Quantum free energy of scalar vibrations on a three-dimensional net with coordination 5, 6 and 9 at T = 1/2

The infinite net has sites A, B and C in each cell (r₁,r₂,r₃). The bonds are A–A(1,0,0), A–B, A–B(0,1,0), A–C(0,0,−1), B–B(0,1,0), B–C, B–C(0,−1,0), C–C(1,0,0), C–C(0,1,0), C–C(1,−1,0) and their translates, where a bare letter means cell 0. Each site has one displacement u, with mass 1 on A, C and 2 on B and a pinning energy (1/2)u². Bonds have energy ½κ(u − u′)², with κ = 1 on every bond. With ħ and Boltzmann's constant 1, bound W, the excess of the quantum over the classical free energy per mode.

Bounds are rounded outwards (lower ones down, upper ones up), and the gaps between them come from the printed numbers.

W is the mean of g = T ln(sinh y/y), y = √x, over the eigenvalues x = ω² of D, the matrix of force constants with each row divided by the mass of its site. As a sum of T ln(1 + x/ν²) over Matsubara frequencies ν, g(x) has derivatives of alternating sign. The absolute entries of D map the site weights (1, 1, 6) to (16, 23/2, 99), at most 33/2 times as much, so x ≤ 33/2, and pinning gives x ≥ 1/2.

Site A has two springs to mass 2 and three springs to mass 1, so Dᵢᵢ = 6 and (D²)ᵢᵢ = 6² + 2×1/2 + 3×1 = 40.
Site B has two springs to mass 2 and four springs to mass 1, so Dᵢᵢ = 7/2 and (D²)ᵢᵢ = (7/2)² + 2×1/4 + 4×1/2 = 59/4.
Site C has two springs to mass 2 and seven springs to mass 1, so Dᵢᵢ = 10 and (D²)ᵢᵢ = 10² + 2×1/2 + 7×1 = 108.

For k = 0, 1, …, the moments mₖ = ⟨xᵏ⟩ begin 1, 13/2, 217/4, 4211/8, 89265/16, 5985389/96, 46088239/64, 1087791053/128. The means of (33/2 − x)xᵏ begin 10, 53, 1475/4, 24849/8, 1425923/48, 308610. Those of (x − 1/2)xᵏ begin 6, 51, 1997/4, 42527/8, 2858797/48, 4133729/6, and with both factors 48, 1369/4, 11687/4, 84461/3.

A Gauss, Radau or Lobatto rule replaces the spectrum by a few weighted nodes with the same moments up to order K, fixing none, one or both ends of x's range as nodes. The others are the roots of a polynomial that is orthogonal under the weight which vanishes at those ends. The rule integrates a Hermite interpolant of g, whose remainder has one sign, so rules with a node at 1/2 give lower bounds and the others upper bounds.
K = 1: Lobatto gives (5/8) g(1/2) + (3/8) g(33/2) ≈ 0.0256 + 0.3688, so W ≥ 0.394.
   Gauss gives g(13/2), so W ≤ 0.458.
K = 2: Radau gives (1/4) g(1/2) + (3/4) g(17/2) ≈ 0.0102 + 0.4310, so W ≥ 0.4412.
   Radau gives (25/28) g(53/10) + (3/28) g(33/2) ≈ 0.3416 + 0.1054, so W ≤ 0.4470.
K = 3: Lobatto gives 0.1725 g(1/2) + 0.77265 g(1369/192) + 0.05482 g(33/2) ≈ 0.00707 + 0.38251 + 0.05391, so W ≥ 0.44349.
   Gauss, from the roots of 96x² − 1390x + 3827, gives 0.60440 g(3.6974) + 0.39560 g(10.782) ≈ 0.16751 + 0.27694, so W ≤ 0.44445.
K = 4: Radau, from the roots of 6312x² − 102936x + 349745, gives 0.07699 g(1/2) + 0.6214 g(4.826) + 0.301563 g(11.4824) ≈ 0.00316 + 0.21880 + 0.22223, so W ≥ 0.44419.
   Radau, from the roots of 14056x² − 184280x + 458369, gives 0.52796 g(3.3364) + 0.45349 g(9.7740) + 0.018551 g(33/2) ≈ 0.133241 + 0.292819 + 0.018244, so W ≤ 0.44431.
K = 5: Lobatto, from the roots of 1109229x² − 16867539x + 52750529, gives 0.05964 g(1/2) + 0.5836023 g(4.401130) + 0.3485452 g(10.80541) + 0.0082118 g(33/2) ≈ 0.0024449 + 0.1892726 + 0.2444332 + 0.0080759, so W ≥ 0.444226.
   Gauss, from the roots of 277044x³ − 5878302x² + 35299826x − 56380021, gives 0.328617 g(2.54957) + 0.44753 g(6.6310) + 0.223853 g(12.0374) ≈ 0.064694 + 0.208153 + 0.171401, so W ≤ 0.444248.

Gaps are relative to the last row's midpoint, W ≈ 0.444.
K | W ≥ | W ≤ | gap/W
6 | 0.4442419 | 0.4442446 | 0.00061%
7 | 0.44424276 | 0.44424326 | 0.00011%
8 | 0.444243110 | 0.444243180 | 1.6×10⁻⁵%
These rules and 16 exact moments took 0.1 s. The Wigner–Kirkwood series begins 13/24 − 217/1440 + 4211/45360 − 5951/80640 ≈ 0.4100. Over a range of T, K = 8 gives:
T | W ≥ | W ≤
2 | 0.133148 | 0.133149
1 | 0.254425 | 0.254426
1/2 | 0.444243 | 0.444244
1/4 | 0.666179 | 0.666193
1/8 | 0.85960 | 0.85972

Doubling the mass of every C changes the moments to 1, 29/6, 325/12, 4007/24, 17595/16, …, and K = 8 then gives 0.347554307 ≤ W′ ≤ 0.347554313. The reduced isotopic partition-function ratio r per C has ln r = 3(W − W′)/T, so 0.58013278 ≤ ln r ≤ 0.58013324, where Bigeleisen and Mayer's first-order formula gives 0.833.